The three lowest ¹Pᵉ levels of O⁶⁺, with all forces screened at κ = 0.1

Two electrons move in continuous space around a fixed nucleus of charge 8. In atomic units,
H = p₁²/2 + p₂²/2 − 8exp(−0.1r₁)/r₁ − 8exp(−0.1r₂)/r₂ + exp(−0.1r₁₂)/r₁₂.
The ¹Pᵉ sector has L = 1, even parity and symmetry in the positions of 1 and 2. It has no s orbitals, so its continuum starts at E∞, the screened 2p energy of O⁷⁺. Enclose its lowest levels E₁ ≤ E₂ ≤ E₃, relative to the binding energies Bₖ = E∞ − Eₖ, taking the bound on E₄ from a homotopy.

Bounds and the final ranges are rounded outwards (lower ends down, upper ends up), but Ritz values along the path to the nearest. Gaps, shortfalls and margins come from the printed numbers, unless stated otherwise.

The start. Dropping exp(−0.1r₁₂)/r₁₂ leaves H(0), two electrons in −8exp(−0.1r)/r. Counting nodes in interval arithmetic gives −7.224409535 ≤ E∞ ≤ −7.224409534. Every other orbital with l ≥ 1 lies above −2.9, and twice that exceeds E∞, so below E∞ one electron stays in 2p. Screening raises a level by between 0 and 0.8:
orbital | Coulomb | screened ≥ | Coulomb + 0.8
3p | −3.55556 | −2.81474 | −2.75556
4p | −2.00000 | −1.30458 | −1.20000
5p | −1.28000 | −0.63820 | −0.48000
6p | −0.88889 | −0.30686 | −0.08889
7p | −0.65306 | −0.13480 | 0.14694
8p | −0.50000 | −0.04778 | 0.30000
Adding E∞, the lowest ¹Pᵉ levels of H(0) are at least −10.0392 (2p3p), −8.5290 (2p4p), −7.8627 (2p5p), −7.5313 (2p6p), −7.3593 (2p7p) and −7.2722 (2p8p).

The homotopy. H(t) = H(0) + t exp(−0.1r₁₂)/r₁₂ increases with t, so a lower bound on a level holds for all later t. Each step picks a t at which level j is still under the known bound ρ on level j + 1, and bounds level j by Temple's inequality, Eⱼ ≥ ⟨H⟩ − σ²/(ρ − ⟨H⟩), for a function of 87 terms with variance σ². It starts from H(0)'s level 5, and rounds each bound down:
t | known | ⟨H(t)⟩ | σ² | new
1 | E₅ ≥ −7.3593 | −7.43372 | 3.87e-6 | E₄ ≥ −7.4338
So the index falls from 5 to 4, and that level's Ritz value at t = 1 is −7.4337.

The lowest Ritz values along the path, in the homotopy's space of 87 terms:
t | E₁ | E₂ | E₃ | E₄
0 | −10.0391 | −8.5289 | −7.8626 | −7.5312
0.25 | −9.9020 | −8.4512 | −7.8177 | −7.5051
0.5 | −9.7673 | −8.3756 | −7.7743 | −7.4802
0.75 | −9.6350 | −8.3021 | −7.7324 | −7.4564
1 | −9.5051 | −8.2306 | −7.6921 | −7.4337

Temple and Lehmann. Take the bound on E₄ as ρ = −7.4338. No level lies between E₃ and ρ, so (H − E₃)(H + 7.4338) ≥ 0. Any ψ with ⟨H⟩ < −7.4338 and variance σ² then gives E₃ ≥ ⟨H⟩ − σ²/(−7.4338 − ⟨H⟩). Temple's bound uses the third Rayleigh–Ritz function, and Lehmann's the function that maximizes the right-hand side, among
ψ = AP(Ω) exp(−4r₁ − 1.4r₂) + AP(Ω − 2) exp(−6r₁ − 6r₂) + (1 ↔ 2),
where wⱼ = xⱼ + iyⱼ, A = w₁z₂ − z₁w₂, and each P(n) is any polynomial of degree n in r₁, r₂, r₁₂ (absent for n < 0). The table gives the Ritz upper bound, that function's variance, the two lower bounds, and the gap from Lehmann to Ritz.
Ω | terms | Ritz | σ² | Temple | Lehmann | gap/B₃ | seconds
1 | 4 | −2.51 | 12.5 | – | – | – | 0.05
2 | 10 | −7.33 | 2.70 | – | – | – | 0.08
3 | 21 | −7.69098 | 0.00137 | −7.6964 | −7.6934 | 0.0052 | 0.3
4 | 38 | −7.69184 | 0.00243 | −7.7013 | −7.69242 | 0.0012 | 0.5
5 | 63 | −7.692064 | 2.66e-5 | −7.69217 | −7.692088 | 5.1e-5 | 1
6 | 97 | −7.6920661 | 3.50e-6 | −7.692080 | −7.6920706 | 9.6e-6 | 2
7 | 142 | −7.69206626 | 4.15e-7 | −7.6920679 | −7.69206689 | 1.3e-6 | 6
Up to Ω = 2 the Ritz value exceeds −7.4338, so no lower bound is given. Interval arithmetic certifies −7.69206689 ≤ E₃ ≤ −7.69206626, and the upper bound gives the scale B₃ ≈ 0.4677.

A certificate of 10 terms:
ψ = (1 − 2.895r₂ − 0.09835r₁₂ + 1.872r₂² + 0.04148r₂r₁₂ + 0.01686r₁₂² − 0.3176r₂³ − 0.00633r₂r₁₂² − 0.00003998r₁r₂²r₁₂) A exp(−4r₁ − 1.4r₂) + (1.485r₂²) A exp(−6r₁ − 6r₂) + (1 ↔ 2)
has ⟨H⟩ ≈ −7.69085 and σ² ≈ 8.44e-4. Subtracting 8.44e-4/0.25705 gives E₃ ≥ −7.6942, which is 0.0046 B₃ short of the upper bound. Refitting without each term in turn, with unrounded coefficients, multiplies the shortfall by 18, 110, 4.5, 230, 1.8, 1.8, 260, 2.6, 1.0, 1.5.

Uncertified moments of three trial functions for E₃, where a cusp is the mean logarithmic slope of ψ/A at contact:
function | Ritz, Ω = 3 | Lehmann, Ω = 3 | Ritz, Ω = 7
⟨r₁⟩ = ⟨r₂⟩ | 2.898 | 2.887 | 2.979
⟨r₁₂⟩ | 5.223 | 5.200 | 5.381
⟨1/r₁₂⟩ | 0.2428 | 0.2450 | 0.2359
cusp in r₁ (Kato's value: −4) | −4.009 | −3.999 | −4.000

Level 2. The lower bound on E₃, rounded down, now serves as ρ = −7.693, with
ψ = AP(Ω) exp(−4r₁ − 1.8r₂) + AP(Ω − 2) exp(−6r₁ − 6r₂) + (1 ↔ 2).
Ω | terms | Ritz | σ² | Temple | Lehmann | gap/B₂ | seconds
1 | 4 | −7.82 | 3.25 | −34 | −9.5 | 1.7 | 0.07
2 | 10 | −8.2299 | 0.00239 | −8.2344 | −8.2320 | 0.0021 | 0.1
3 | 21 | −8.23052 | 6.16e-4 | −8.2317 | −8.23081 | 2.9e-4 | 0.4
4 | 38 | −8.2305807 | 2.39e-5 | −8.230626 | −8.230600 | 1.9e-5 | 0.9
5 | 63 | −8.23058139 | 3.85e-6 | −8.2305886 | −8.2305851 | 3.7e-6 | 2
6 | 97 | −8.23058144 | 7.78e-7 | −8.2305829 | −8.23058219 | 7.5e-7 | 4
So −8.23058219 ≤ E₂ ≤ −8.23058144, and the upper bound gives the scale B₂ ≈ 1.006.

A certificate of 9 terms:
ψ = (1 − 2.21r₂ − 0.0811r₁₂ + 0.868r₂² + 0.0585r₁r₂ + 0.0372r₂r₁₂ − 0.0758r₁r₁₂ − 0.0257r₁r₂² + 0.032r₁r₂r₁₂) A exp(−4r₁ − 1.8r₂) + (1 ↔ 2)
has ⟨H⟩ ≈ −8.22997 and σ² ≈ 0.00106. Subtracting 0.00106/0.53697 gives E₂ ≥ −8.2320, which is 0.0014 B₂ short of the upper bound. Refitted without each term in turn, the shortfall grows by factors of 240, 660, 5.9, 810, 1.5, 3.5, 1.7, 1.4, 1.5.

Where the slack in E₂ is. By quadrature, each range of the larger distance holds these shares of the Ritz function's probability and variance:
max(r₁, r₂) | probability at Ω = 5 | σ² at Ω = 2 | σ² at Ω = 5
below 0.2 | < 0.1% | 0.1% | 0.5%
0.2 to 0.9 | 1.6% | 32.2% | 36.4%
0.9 to 3 | 34.3% | 46.6% | 55.4%
3 to 8 | 64.1% | 21.0% | 7.6%
above 8 | < 0.1% | 0.1% | 0.1%

Level 1. The lower bound on E₂, rounded down, now serves as ρ = −8.24, with
ψ = AP(Ω) exp(−4r₁ − 3r₂) + AP(Ω − 2) exp(−6r₁ − 6r₂) + (1 ↔ 2).
Ω | terms | Ritz | σ² | Temple | Lehmann | gap/B₁ | seconds
0 | 1 | −8.61 | 8.44 | −32 | −32 | 10 | 0.07
1 | 4 | −9.45 | 0.439 | −9.82 | −9.59 | 0.061 | 0.1
2 | 10 | −9.5028 | 0.0295 | −9.527 | −9.5072 | 0.0019 | 0.2
3 | 21 | −9.505029 | 0.00121 | −9.50599 | −9.505114 | 3.7e-5 | 0.6
4 | 38 | −9.5050785 | 2.40e-5 | −9.505098 | −9.5050805 | 8.8e-7 | 0.8
So −9.5050805 ≤ E₁ ≤ −9.5050785, and the upper bound gives the scale B₁ ≈ 2.281.

A certificate of 8 terms:
ψ = (r₂ + 1.01r₁ − 0.186r₁₂ − 0.513r₁r₂ + 0.232r₂r₁₂ − 0.0497r₁₂² + 0.407r₂³ + 0.0855r₁r₂r₁₂) A exp(−4r₁ − 3r₂) + (1 ↔ 2)
has ⟨H⟩ ≈ −9.503256 and σ² ≈ 0.00261. Subtracting 0.00261/1.263256 gives E₁ ≥ −9.50533, which is 1.1e-4 B₁ short of the upper bound. Refitted without each term in turn, the shortfall grows by factors of 170, 80, 2.1, 26, 3.5, 2.2, 280, 4.9.

What mattered for E₁. With the space at Ω = 3 restricted in one way at a time, the unrounded bounds lie this far from the unrounded Ritz value at Ω = 4, in units of B₁:
restriction | terms | Ritz above | Lehmann below
full space | 21 | 2.1e-5 | 1.5e-5
without exp(−6r₁ − 6r₂) | 20 | 3.4e-5 | 2.9e-5
no r₁₂ in P | 11 | 6.1e-4 | 0.0044
even powers of r₁₂ in P | 14 | 6.1e-5 | 7.7e-4
P linear in r₁₂ | 17 | 2.6e-5 | 9.3e-5
P quadratic in r₁₂ | 20 | 2.1e-5 | 1.8e-5

What the starting level buys:
start at t = 0 | steps in t | E₄ ≥ | margin over E₃'s upper bound, in B₃
E₄ ≥ −7.5313 | none | −7.5313 | 0.34
E₅ ≥ −7.3593 | 1 | −7.4338 | 0.55
E₆ ≥ −7.2722 | 1, 1 | −7.4338 | 0.55

What follows. One unit of energy is about 27.211 eV, and the approximate values come from the lower ends. The last 2 columns show how far each lower bound falls short of the best upper one, divided by that level's scale.
k | Bₖ | ≈ Bₖ in eV | H(0) | Lehmann
1 | 2.2806689 to 2.2806710 | 62.1 | 0.23 | 8.8e-7
2 | 1.00617190 to 1.00617266 | 27.4 | 0.30 | 7.5e-7
3 | 0.46765672 to 0.46765736 | 12.7 | 0.36 | 1.3e-6
The fourth ¹Pᵉ level is bound by at most 0.21.